Bose–Bose mixture on the two-sublattice bcc lattice at filling 1/4 + 1/4

Each site of the infinite two-sublattice bcc lattice (A sites at the corners of cubes and B sites at their centres) holds any number of bosons a and b, with n = n_a + n_b. An A site (1/2 of all) has 8 neighbours, and a B site has 8 neighbours.
H = −Σ_⟨ij⟩ K_ij + Σ u_i, with K_ij = a_i†a_j + ½b_i†b_j + h.c. and u = 30n_a(n_a − 1) + 30n_b(n_b − 1) + 45n_a n_b, to which B sites add 20n.
Bound e, the lowest energy per site at mean density ⟨n_a⟩ = 1/4 and ⟨n_b⟩ = 1/4.

Bounds and percentage ranges are rounded outwards (lower ends down, upper ends up). Gaps and other percentages come from the printed numbers.

Anderson's bound writes H as a sum of overlapping cluster Hamiltonians h, each at least its lowest level. A chemical potential handles the density: replacing u by v = u + 1.02n_a − 1.02n_b shifts e by 0. Each h conserves N = Σ n, so small N can be diagonalized (levels at or near the minimum are rounded down, to certified floors). For the tail of large N, h is bounded by a sum of one-site floors, since K_ij ≤ κ_i + κ_j with κ = n_a + ½n_b, and minimizing over the composition gives u ≥ (105/4)n² − 30n before the shift on B. Of the coefficients of n_a and n_b, the lower is used for n.
A bond, from A to B, has h = −K₁₂ + (1/8)v₁ + (1/8)v₂. On |0, ab⟩, |b, a⟩, |a, b⟩, |ab, 0⟩ it is [85/8, −1/2, −1, 0; −1/2, 5/2, 0, −1; −1, 0, 5/2, −1/2; 0, −1, −1/2, 45/8]. For N = 0…2 the lowest levels, with their (N_a, N_b), are 0, −0.2238 (0, 1), 2.045 (1, 1). For whole n the floor is 3.28125n² − 4.6225n ≥ 2n − 3.34125 on A and 3.28125n² − 2.1225n ≥ 2n − 0.84125 on B, so h ≥ 2N − 4.1825, which is at least −0.1825 from N = 2 on. So e ≥ 4 × (−0.2238) ≥ −0.896.

Trial states bound e from above. The best Gutzwiller product of one-site states that was found has n = 1 on A, and n = 0 on B. On-site energy 0 and hopping 0 give, allowing 0.001 for rounding errors, e ≤ 0.001. Products of clusters of 2 sites, holding 1/8 of the bonds, give −0.015. Those of 4 sites, holding 1/4 of the bonds, give −0.031.

In the table, a cluster's bonds first have equal weights within a class, each with its share of its ends. Then each u, n_a, n_b and bond gets its own weight. The chemical potential is optimized for every entry. Sectors up to the listed N are certified one by one, on symmetric states, which hold the lowest level by Perron–Frobenius. A star is all the bonds at one site. Gaps from the reweighted bounds to −0.031 are relative to T = 0.0625, the size of the hopping energy in the cluster product.
clusters | sites | N ≤ | states in the largest sector | e ≥ (equal) | e ≥ (reweighted) | gap | seconds
bonds | 2 | 18 | 100 | −0.895 | −0.895 | 1382% | 1
pairs of adjacent bonds | 3, 3 | 5 | 32 | −0.630 | −0.505 | 758% | 0.9
4-rings | 4, 4, 4 | 6 | 118 | −0.499 | −0.499 | 749% | 0.8
stars | 9, 9 | 11 | 2648 | −0.230 | −0.157 | 202% | 24

Once averaged over the lattice's symmetries, a state has the same ⟨n⟩, ⟨u⟩ and ⟨K⟩ throughout each class, and reweighting exploits that. The optimum of the equally weighted stars has these uncertified averages:
part | averages | its best share of the class's u or K
α: 1 A site of degree 8 | ⟨n⟩ = 0.96, ⟨u⟩ = 0.00 | 0.09
β: 8 B sites of degree 1 | ⟨n⟩ = 0.01, ⟨u⟩ = 0.10 | 0.08
8 bonds α–β | ⟨K⟩ = 0.11 | 0.08
γ: 1 B site of degree 8 | ⟨n⟩ = 0.04, ⟨u⟩ = 0.81 | 0.92
δ: 8 A sites of degree 1 | ⟨n⟩ = 0.99, ⟨u⟩ = 0.07 | 0.91
8 bonds γ–δ | ⟨K⟩ = 0.13 | 0.92
After reweighting, ⟨u⟩ = 0.04 on A sites, ⟨u⟩ = 0.44 on B sites and ⟨K⟩ = 0.10 on bonds. Leaving the weights of n, of u or of the bonds unoptimized gives −0.187, −0.158 or −0.159. With all weights free, also making equivalent sites agree on every P(n) up to n = 4 adds nothing visible. Thus −0.157 ≤ e ≤ −0.031, and the Gutzwiller bound is too high by 51% to 253% of T.

With the hopping scaled by s, using reweighted 4-rings:
s | e ≥ | Gutzwiller e ≤
1/4 | −0.032 | 0.001
1/2 | −0.126 | 0.001
3/4 | −0.282 | 0.001
5/4 | −0.775 | 0.001
3/2 | −1.105 | −0.059
2 | −1.903 | −0.556
As e is concave in s, the true hopping energy at s = 1 is at least (−1.903 + 0.031)/1 = −1.872.